Order of two Bloch levels at k = (1/2, 0, 0) in a monoclinic lattice with space group P2

A particle in the infinite continuum has H = −∇² + V, with

V = −0.05 C₁ + 0.1 C₂ − 0.1 C₃ − 0.05 C₄
C₁ = cos y
C₂ = sin y
C₃ = cos x sin y
C₄ = cos y cos z

The coordinates are the phases bᵢ·r of the cell's reciprocal basis, so ∇² = ∂x² + 0.5∂x∂z + 0.75∂y² + 2∂z², with energies in units of ħ²b₁²/2m. Reciprocal vectors G = (h, j, l) have integer entries, and |G|² = h² + 0.5hl + 0.75j² + 2l².

At Bloch vector k = (1/2, 0, 0), sector A is even under (x, y, z) → (−x, y, −z). Sector B is odd under (−x, y, −z). Bound their lowest levels, E_A and E_B, and Δ = E_B − E_A.

Bounds are rounded outwards (lower ones down, upper ones up), and each term in a sum's upper bound is rounded up. Percentages, and bounds on Δ for this V, come from the printed numbers.

Term by term V ≥ −(0.05×1 + 0.1×1 + 0.1×1 + 0.05×1) = −0.3, and subdividing the cell proves V ≥ v = −0.224.

Sector A has symmetrized waves of kinetic energy 0.25, 1, 1, …, of which six are needed.

function | kinetic energy t | mean square
f₁ = cos(x/2) | 0.25 | 1/2
f₂ = cos(x/2) cos y | 1 | 1/4
f₃ = cos(x/2) sin y | 1 | 1/4
f₄ = cos(x/2 − z) cos y | 2.75 | 1/4
f₅ = cos(3x/2) sin y | 3 | 1/4
f₆ = cos(x/2 + z) cos y | 3.25 | 1/4

C₁f₁ = f₂
C₂f₁ = f₃
C₃f₁ = (1/2) f₃ + (1/2) f₅
C₄f₁ = (1/2) f₄ + (1/2) f₆
Vf₁ = −0.05 f₂ + 0.05 f₃ − 0.025 f₄ − 0.05 f₅ − 0.025 f₆

So f₁ has energy θ = 0.25, and squared couplings (after normalization) w₂ = 0.05²/2 = 0.00125, w₃ = 0.05²/2 = 0.00125, w₄ = 0.025²/2 = 0.0003125, w₅ = 0.05²/2 = 0.00125 and w₆ = 0.025²/2 = 0.0003125. Orthogonal to f₁, H ≥ t + v ≥ 1 − 0.224 = 0.776. By the Schur complement, any E below 0.776 with Σ w/(t + v − E) ≤ θ − E is a lower bound. At E = 0.2445 the sum is 0.0025/0.5315 + 0.0003125/2.2815 + 0.00125/2.5315 + 0.0003125/2.7815 ≤ 0.00471 + 0.00014 + 0.00050 + 0.00012 = 0.00547, and θ − E = 0.0055, so E_A ≥ 0.2445. Temple's inequality, with variance Σw = 0.004375 and the second level at least 0.776, gives 0.25 − 0.004375/0.526 ≥ 0.2416. V averages 0 in f₂, so f₁ + u f₂ has energy (0.25 − 0.05 u + 0.5 u²)/(1 + 0.5 u²), and u = 0.067 gives E_A ≤ 0.2484.

Sector B starts at t = 0.25, 1, 1, …, of which six are needed.

function | t | mean square
g₁ = sin(x/2) | 0.25 | 1/2
g₂ = sin(x/2) sin y | 1 | 1/4
g₃ = sin(x/2) cos y | 1 | 1/4
g₄ = sin(x/2 − z) cos y | 2.75 | 1/4
g₅ = sin(3x/2) sin y | 3 | 1/4
g₆ = sin(x/2 + z) cos y | 3.25 | 1/4

C₁g₁ = g₃
C₂g₁ = g₂
C₃g₁ = −(1/2) g₂ + (1/2) g₅
C₄g₁ = (1/2) g₄ + (1/2) g₆
Vg₁ = 0.15 g₂ − 0.05 g₃ − 0.025 g₄ − 0.05 g₅ − 0.025 g₆

Here θ = 0.25, and w₂ = 0.15²/2 = 0.01125, w₃ = 0.05²/2 = 0.00125, w₄ = 0.025²/2 = 0.0003125, w₅ = 0.05²/2 = 0.00125 and w₆ = 0.025²/2 = 0.0003125. E must stay below 1 − 0.224 = 0.776. At E = 0.226 the sum is 0.0125/0.55 + 0.0003125/2.3 + 0.00125/2.55 + 0.0003125/2.8 ≤ 0.0228 + 0.0002 + 0.0005 + 0.0002 = 0.0237, and θ − E = 0.024, so E_B ≥ 0.226. Temple's inequality, with variance Σw = 0.014375, gives 0.25 − 0.014375/0.526 ≥ 0.222. V averages 0 in g₂, so g₁ + u g₂ has energy (0.25 + 0.15 u + 0.5 u²)/(1 + 0.5 u²), and u = −0.2 gives E_B ≤ 0.236.

So far −0.0224 ≤ Δ ≤ −0.0085, which already puts B lower. Now let P project on a sector's n functions of least kinetic energy, listed above or not. Ritz's upper bound ignores the rest. Schur's lower bound keeps the couplings to them, but lowers V to −0.224 among them. Aronszajn's lowers W = V + 0.224 ≥ 0 to WP(PWP)⁻¹PW, and also bounds the second level, which Temple's inequality needs.

sector | n | Ritz (upper) | Schur | Aronszajn | Temple | (upper − best lower)/splitting | time
A | 1 | 0.2500 | 0.2445 | 0.2446 | 0.2416 | 41% | 4 ms
A | 3 | 0.24669 | 0.24593 | 0.24593 | 0.24417 | 5.8% | 5 ms
A | 8 | 0.24656 | 0.24594 | 0.24595 | 0.24446 | 4.7% | 5 ms
A | 20 | 0.2459952 | 0.2459936 | 0.2459936 | 0.2459856 | 0.012% | 7 ms
A | 45 | 0.24599376 | 0.24599374 | 0.24599374 | 0.24599360 | 0.00015% | 11 ms
B | 1 | 0.250 | 0.226 | 0.228 | 0.222 | 169% | 5 ms
B | 3 | 0.23369 | 0.23289 | 0.23290 | 0.23105 | 6.1% | 5 ms
B | 8 | 0.23356 | 0.23290 | 0.23291 | 0.23133 | 5.0% | 4 ms
B | 20 | 0.2329600 | 0.2329549 | 0.2329549 | 0.2329276 | 0.039% | 4 ms
B | 45 | 0.23295515 | 0.23295513 | 0.23295513 | 0.23295495 | 0.00015% | 9 ms

Hence −0.01303863 ≤ Δ ≤ −0.01303859, and B is lower. Among all the levels at this k (uncertified), E_A is band 2 and E_B is band 1.

First-order perturbation theory gives Δ = 0, missing the splitting. Second order gives 0.25 − 0.0025/0.75 − 0.0003125/2.5 − 0.00125/2.75 − 0.0003125/3 ≈ 0.24598295 for A, which is provably too low, by about 0.083% of |Δ|. For B it gives 0.25 − 0.0125/0.75 − 0.0003125/2.5 − 0.00125/2.75 − 0.0003125/3 ≈ 0.23264962, which is provably too low, by about 2.3% of |Δ|.

By Hellmann–Feynman, ⟨C⟩ is a level's slope in that term's amplitude. Every term has mean 0 in f₁ and g₁. The means in the converged states are uncertified, and the last column is proved.

term | mean in state A | in state B | Δ without the term
C₁ | 0.07 | 0.06 | [−0.0131, −0.0130]
C₂ | −0.07 | −0.19 | [−0.000001, 0.000001]
C₃ | −0.02 | 0.11 | [−0.000001, 0.000001]
C₄ | 0.01 | 0.01 | [−0.0131, −0.0130]